Is there a gap in a qubit chain with the moves 001 ↔ 100 and 101 ↔ 110?

Each site of an infinite chain has the states |0⟩, |1⟩, and H = Σhᵢ, where hᵢ acts on 3 consecutive sites as P₁ + 3P₂ + 2P₃, with orthogonal projectors on
P₁: 3|001⟩ − 2|100⟩
P₂: 3|101⟩ − |110⟩
P₃: |011⟩
Bound Δ, the infimum of the positive spectrum over all finite defects and domain walls between zero-energy states.

All bounds are rounded outwards (lower ones down, upper ones up). The percentage width comes from the printed bounds, as does the percentage after “at least”, which is rounded down.

The moves conserve the count N(1). Up to period 3, the repeating patterns on which no term acts are 0 and 1.

Upper bounds. H maps a finite defect in such patterns only to other shapes and positions of it, and any positive level among these is at least Δ (z is the Bloch phase per step, tried at ±1). A search of hundreds of defects for low levels gave these examples:
- …111 0 111… only hops, in steps of 1. On it 10H = 50 − 9z − 9z⁻¹. At z = 1 this is 16/5.
- …000 1 000… only hops, in steps of 2. On it 13H = 13 − 6z − 6z⁻¹. At z = 1 this is 1/13.

On 4 sites, h₁+h₂ splits the strings on which it acts into connected classes:
0001 0100 (and 1 more with this spectrum): [[9,−6], [−6,4]]/13, eigenvalues 0, 1
0011 1001 1010 1100: [[350,−60,0,0], [−60,130,0,−60], [0,0,351,−117], [0,−60,−117,79]]/130, characteristic polynomial 845x⁴ − 5915x³ + 12937x² − 8551x + 432, eigenvalues 0.0550, 1.09, 2.81, 3.05
0101 0110: [[27,−9], [−9,23]]/10, characteristic polynomial 5x² − 25x + 27, eigenvalues (25 − √85)/10, (25 + √85)/10
0111: 2
1011 1101 1110: [[47,−9,0], [−9,30,−9], [0,−9,3]]/10, characteristic polynomial 100x³ − 800x² + 1479x − 18, eigenvalues 0.0123, 2.87, 5.12

On 5 sites, h₁+h₂+h₃ has these classes:
00001 00100 10000: [[9,−6,0], [−6,13,−6], [0,−6,4]]/13, eigenvalues 0, 7/13, 19/13
00010 01000: [[9,−6], [−6,4]]/13, eigenvalues 0, 1
00011 01001 01010 01100: [[350,−60,0,0], [−60,130,0,−60], [0,0,351,−117], [0,−60,−117,339]]/130, characteristic polynomial 845x⁴ − 7605x³ + 23740x² − 29589x + 11745, eigenvalues 0.744, 1.85, 2.81, 3.60
00101 00110 10001 10010 10100 11000: [[441,−117,−60,0,0,0], [−117,389,0,−60,0,0], [−60,0,130,0,−60,0], [0,−60,0,130,0,−60], [0,0,−60,0,391,−117], [0,0,0,−60,−117,79]]/130, eigenvalues 0.0575, 0.837, 1.10, 2.43, …
00111 10011 10101 10110 11001 11010 11100: [[350,−60,0,0,0,0,0], [−60,390,0,0,−60,0,0], [0,0,702,−117,−117,0,0], [0,0,−117,650,0,−117,0], [0,−60,−117,0,169,0,−60], [0,0,0,−117,0,390,−117], [0,0,0,0,−60,−117,79]]/130, eigenvalues 0.0863, 1.19, 2.41, 2.90, …
01011 01101 01110: [[47,−9,0], [−9,50,−9], [0,−9,23]]/10, eigenvalues 2, 41/10, 59/10
01111: 2
10111 11011 11101 11110: [[47,−9,0,0], [−9,50,−9,0], [0,−9,30,−9], [0,0,−9,3]]/10, characteristic polynomial 50x⁴ − 650x³ + 2699x² − 3585x + 45, eigenvalues 0.0127, 2.85, 4.20, 5.94

Lower bounds. Let εₘ be the least nonzero level of m consecutive terms with open ends. Terms more than 2 apart commute, so their products are ≥ 0, and ‖h‖ ≤ 3. Squaring the block and adding its translates, as Knabe did, then gives Δ ≥ (mεₘ − 2² × 3)/(m − 2), which no length below makes positive. More flexibly, a semidefinite program makes Σᵢⱼhᵢhⱼ/(m − |i − j|) − γΣhᵢ/m + Y⊗1 − 1⊗Y ≥ 0 on the block, where Y acts on the excited states of m − 1 terms, within each class of strings that they connect. Over all translates Y cancels and only distant products are missing, so H² ≥ γH and Δ ≥ γ.
m | largest matrix | εₘ ≥ | in the class of | unknowns in Y | γ | seconds
3 | 7 | 0.0126 | 10111 | 22 | fails (≈ −0.73) | 0.03
4 | 13 | 0.0126 | 101111 | 80 | fails (≈ −0.053) | 0.05
5 | 24 | 0.0126 | 1011111 | 283 | 0.0555 | 0.2
6 | 46 | 0.0126 | 10111111 | 1015 | 0.0769230 | 0.6
7 | 86 | 0.0126 | 101111111 | – | not run | 0.03
8 | 166 | 0.0126 | 1011111111 | – | not run | 0.06
9 | 314 | 0.0126 | 10111111111 | – | not run | 0.2

What mattered at m = 6. Each version of that inequality is limited by a worst block state (uncertified), whose products at distance 0, 1, … add up to about the best γ, in units of its energy. With Y = 0 it has ≈0, ≈0, ≈0, 1, 46, 53% of its energy on successive terms, whereas Y forces equal shares.
version | % of its energy in the leading parts of h | products by distance | γ
Y = 0 | P₃: 50, P₂: 50 | 2.495, −3.120, 0.182, ≈0, ≈0, ≈0 | none
no products beyond distance 2 | P₁: 56, P₂: 23, P₃: 21 | 1.667, −1.013, −0.738 | none
full | P₁: 100 | 1.0000, ≈0, −0.9231, ≈0, ≈0, ≈0 | 0.0769230

So 0.0769230 ≤ Δ ≤ 1/13, a width of under 0.001% of the upper bound. The level ε₉ ≤ 0.0127, with ≈0, ≈0, ≈0, ≈0, ≈0, <1, 2, 44, 54% of its energy on successive terms, lies at least 83% below Δ: the ends put it inside the bulk gap.